Is the CCSD density matrix that of any state? HNP⁻ with P–N–H at 180°, (6e, 6o)

The model geometry is Cs, with these bond lengths in Å: P–N 1.65; N–H 1.04. Angle: H–N–P 108°. From there the angle P–N–H is set to 180°. H is the Coulomb Hamiltonian of 6 electrons in the 6 natural orbitals of a ¹A′ CASSCF/cc-pVDZ solution, with 9 inner orbitals (7 a′, 2 a″) kept full. This finite model is defined by its integrals in double precision, and its lower bounds say nothing about the continuum.

Orbitals (Cs labels; main atomic weights; outer means beyond the valence shells):
1 (a′): on N; N 2p 80%, P 3s 12%
2 (a′): σ(N–H); N 2p 44%, H 1s 37%
3 (a′): on P; P 3p 45%, P 3s 38%
4 (a″): π*(P–N); P 3p 48%, N 2p 21%, non-valence 31%
5 (a′): σ*(N–H); H 1s 54%, N 2p 21%, non-valence 10%
6 (a′): outer N p

The determinant Φ with occupations |222000⟩ lies at −395.6153 hartree. E is H's lowest singlet eigenvalue, in millihartree (mEh) from there, and −E will be called the correlation energy. Which positivity conditions do the CCSD moments break, and does that take the CCSD energy below E?

Energy bounds are rounded outwards (lower ones down, upper ones up), and the Hartree–Fock, MP2, CCSD and CCSD(T) energies towards E. The bounds' gaps, and the percentages that follow, come from the printed numbers.

⟨H⟩ is linear in the one- and two-electron density matrices (the moments), so its minimum under conditions that every state obeys is a lower bound, here certified in interval arithmetic. The minimizing moments are called the optimum. With annihilators a, occupations n = a†a and their total N, ⟨B†B⟩ ≥ 0 for any linear combination B of monomials aa (D), a†a† (Q) or a†a (G). For aaa (T1) or a†aa (T2), the three-electron terms cancel in ⟨B†B + BB†⟩ ≥ 0. The moments are spin-invariant, and obey the sum rules ⟨X(N − 6)⟩ = ⟨XS_z⟩ = 0 for X = 1 or a†a.

Full CI (100 ¹A′ functions) gives a state Ψ with the leading weights |222000⟩ 0.968, |220200⟩ 0.013, |202020⟩ 0.0071, |112011⟩ 0.0041, |022002⟩ 0.0026, |121200⟩ 0.0012. Ψ proves E ≤ −50.481 and is numerically exact, so a lower bound's gap to that is its own slack. MP2, CCSD (iterated from the CISD amplitudes) and CCSD(T) are floating-point values for the same H, on the restricted Hartree–Fock solution that Φ relaxes to. Its HOMO–LUMO gap is 0.63 hartree. In mEh from Φ, it lies at −0.035, MP2 at −36.846, CCSD at −50.371 and CCSD(T) at −50.427.

The CCSD moments are symmetrized matrix elements between its left (Λ) and right states. They obey the sum rules and give its energy, but since the two states differ, squares need not be positive. Like the optima, they are uncertified. In this selection, n with no arrow counts both spins.
rounded mean of | Ψ | CCSD | DQG+T1+T2 | DQG
n₁ | 1.987 | 1.987 | 1.987 | 1.986
n₂ | 1.980 | 1.980 | 1.979 | 1.978
n₃ | 1.969 | 1.970 | 1.969 | 1.969
n₄ | 0.029 | 0.028 | 0.029 | 0.030
n₅ | 0.021 | 0.021 | 0.021 | 0.022
n₆ | 0.014 | 0.014 | 0.014 | 0.015
a†₄↑a†₄↓a₃↓a₃↑ | −0.113 | −0.112 | −0.113 | −0.113
a†₅↑a†₅↓a₂↓a₂↑ | −0.085 | −0.085 | −0.085 | −0.088
a†₆↑a†₆↓a₁↓a₁↑ | −0.051 | −0.051 | −0.051 | −0.057

An eigenvalue is the least value of a condition's mean square over B with coefficients of norm 1. For the CCSD moments:
condition | eigenvalue | its operator B
D | −0.00002 | 0.68 a₆↓a₆↑ + 0.46 a₆↓a₅↑ − 0.46 a₆↑a₅↓ − 0.30 a₅↓a₅↑ − 0.14 a₄↓a₄↑ + …
Q | −0.00002 | 0.75 a†₂↑a†₂↓ − 0.35 a†₁↑a†₂↓ + 0.35 a†₁↓a†₂↑ − 0.31 a†₁↑a†₁↓ − 0.22 a†₁↑a†₃↓ + …
G | −0.00002 | 0.40 a†₂↑a₆↑ − 0.40 a†₂↓a₆↓ + 0.37 a†₁↑a₆↑ − 0.37 a†₁↓a₆↓ − 0.35 a†₂↑a₅↑ + …
T1 | above −10⁻⁵ | –
T2 | −0.00005 | 0.48 n₄↑a₃↑ + 0.48 n₄↓a₃↑ + 0.31 n₆↑a₁↑ + 0.23 a†₅↑a₆↑a₂↑ + 0.22 n₆↓a₁↑ + …

CCSD violates D, for example on orbitals 1 [on N], 2 [σ(N–H)], 3 [on P], 5 [σ*(N–H)] and 6 [outer N p]. Take B₁ = a₂↑a₁↑, B₂ = a₃↑a₂↑ and B₃ = a₆↑a₅↑.
rounded mean of | Ψ | CCSD
B₁†B₁ = n₁↑n₂↑ | 0.983878 | 0.983884
B₂†B₂ = n₂↑n₃↑ | 0.974824 | 0.974910
B₃†B₃ = n₅↑n₆↑ | 0.000866 | 0.000773
B₁†B₂ = −n₂↑a†₁↑a₃↑ | −0.000336 | −0.000363
B₁†B₃ = a†₁↑a†₂↑a₆↑a₅↑ | 0.024173 | 0.024090
B₂†B₃ = a†₂↑a†₃↑a₆↑a₅↑ | −0.013599 | −0.013495
For B = 5B₁ − 3B₂ − 201B₃, the last column gives ⟨B†B⟩ = 25×0.983884 + 9×0.974910 + 40401×0.000773 + 30×0.000363 − 2010×0.024090 − 1206×0.013495 = −0.083717, against 3.379588 in Ψ.

CCSD violates Q, for example on orbitals 1 [on N], 2 [σ(N–H)], 5 [σ*(N–H)] and 6 [outer N p]. Take B₁ = a†₅↑a†₆↑ and B₂ = a†₁↑a†₂↑.
rounded mean of | Ψ | CCSD
B₁†B₁ = (1−n₅↑)(1−n₆↑) = 1 − n₅↑ − n₆↑ + n₅↑n₆↑ | 0.983147 | 0.983164
B₂†B₂ = (1−n₁↑)(1−n₂↑) = 1 − n₁↑ − n₂↑ + n₁↑n₂↑ | 0.000665 | 0.000585
B₁†B₂ = a₆↑a₅↑a†₁↑a†₂↑ = a†₁↑a†₂↑a₆↑a₅↑ | 0.024173 | 0.024090
In the last column the cross term's size exceeds the Cauchy–Schwarz limit √(0.983164×0.000585) = 0.023982. For B = B₁ − 39B₂, ⟨B†B⟩ = 0.983164 + 1521×0.000585 − 78×0.024090 = −0.006071, against 0.109118 in Ψ.

CCSD violates G, for example on orbitals 1 [on N], 3 [on P] and 4 [π*(P–N)]. Take B₁ = a†₄↓a₃↓, B₂ = a†₄↓a₁↓ and B₃ = a†₁↑a₄↑.
rounded mean of | Ψ | CCSD
B₁†B₁ = n₃↓(1−n₄↓) = n₃↓ − n₃↓n₄↓ | 0.984006 | 0.984175
B₂†B₂ = n₁↓(1−n₄↓) = n₁↓ − n₁↓n₄↓ | 0.979925 | 0.980035
B₃†B₃ = (1−n₁↑)n₄↑ = n₄↑ − n₁↑n₄↑ | 0.000809 | 0.000725
B₁†B₂ = (1 − n₄↓)a†₃↓a₁↓ | −0.003047 | −0.003057
B₁†B₃ = a†₃↓a₄↓a†₁↑a₄↑ = a†₁↑a†₃↓a₄↓a₄↑ | 0.024859 | 0.025087
B₂†B₃ = a†₁↓a₄↓a†₁↑a₄↑ = a†₁↑a†₁↓a₄↓a₄↑ | −0.009191 | −0.009498
For B = 3B₁ − B₂ − 113B₃, the last column gives ⟨B†B⟩ = 9×0.984175 + 0.980035 + 12769×0.000725 + 6×0.003057 − 678×0.025087 − 226×0.009498 = −0.042057, against 1.252814 in Ψ.

The lower bounds L are:
conditions | L | gap over −E | seconds
DQ | −133.632 | 165% | 0.1
DQG | −51.926 | 2.9% | 0.2
DQG+T1 | −50.804 | 0.64% | 0.4
DQG+T1+T2 | −50.525 | 0.087% | 1.3
Each comes with an identity ⟨H⟩ − L = a sum of squares, which holds for any moments that obey the sum rules. Split by condition, the certificates found give, in mEh:
certificate | moments | D | Q | G | T1 | T2 | rounding | ⟨H⟩ − L
DQ | Ψ | 46.886 | 36.263 | – | – | – | 0.002 | 83.151
DQ | CCSD | 47.039 | 36.222 | – | – | – | 0.000 | 83.261
DQG | Ψ | 0.193 | 0.253 | 0.997 | – | – | 0.002 | 1.445
DQG | CCSD | 0.188 | 0.241 | 1.125 | – | – | 0.001 | 1.555
DQG+T1 | Ψ | 0.033 | 0.026 | 0.214 | 0.050 | – | 0.000 | 0.323
DQG+T1 | CCSD | 0.002 | 0.009 | 0.371 | 0.052 | – | −0.001 | 0.433
DQG+T1+T2 | Ψ | 0.000 | 0.000 | 0.023 | 0.002 | 0.019 | 0.000 | 0.044
DQG+T1+T2 | CCSD | 0.000 | 0.000 | 0.052 | 0.002 | 0.100 | 0.000 | 0.154

CCSD is at least 0.110 mEh above E (about 0.22% of −E), although no state has its moments. CCSD(T) is at least 0.054 mEh above E (about 0.11% of −E). MP2 is at least 13.635 mEh above E (about 27% of −E).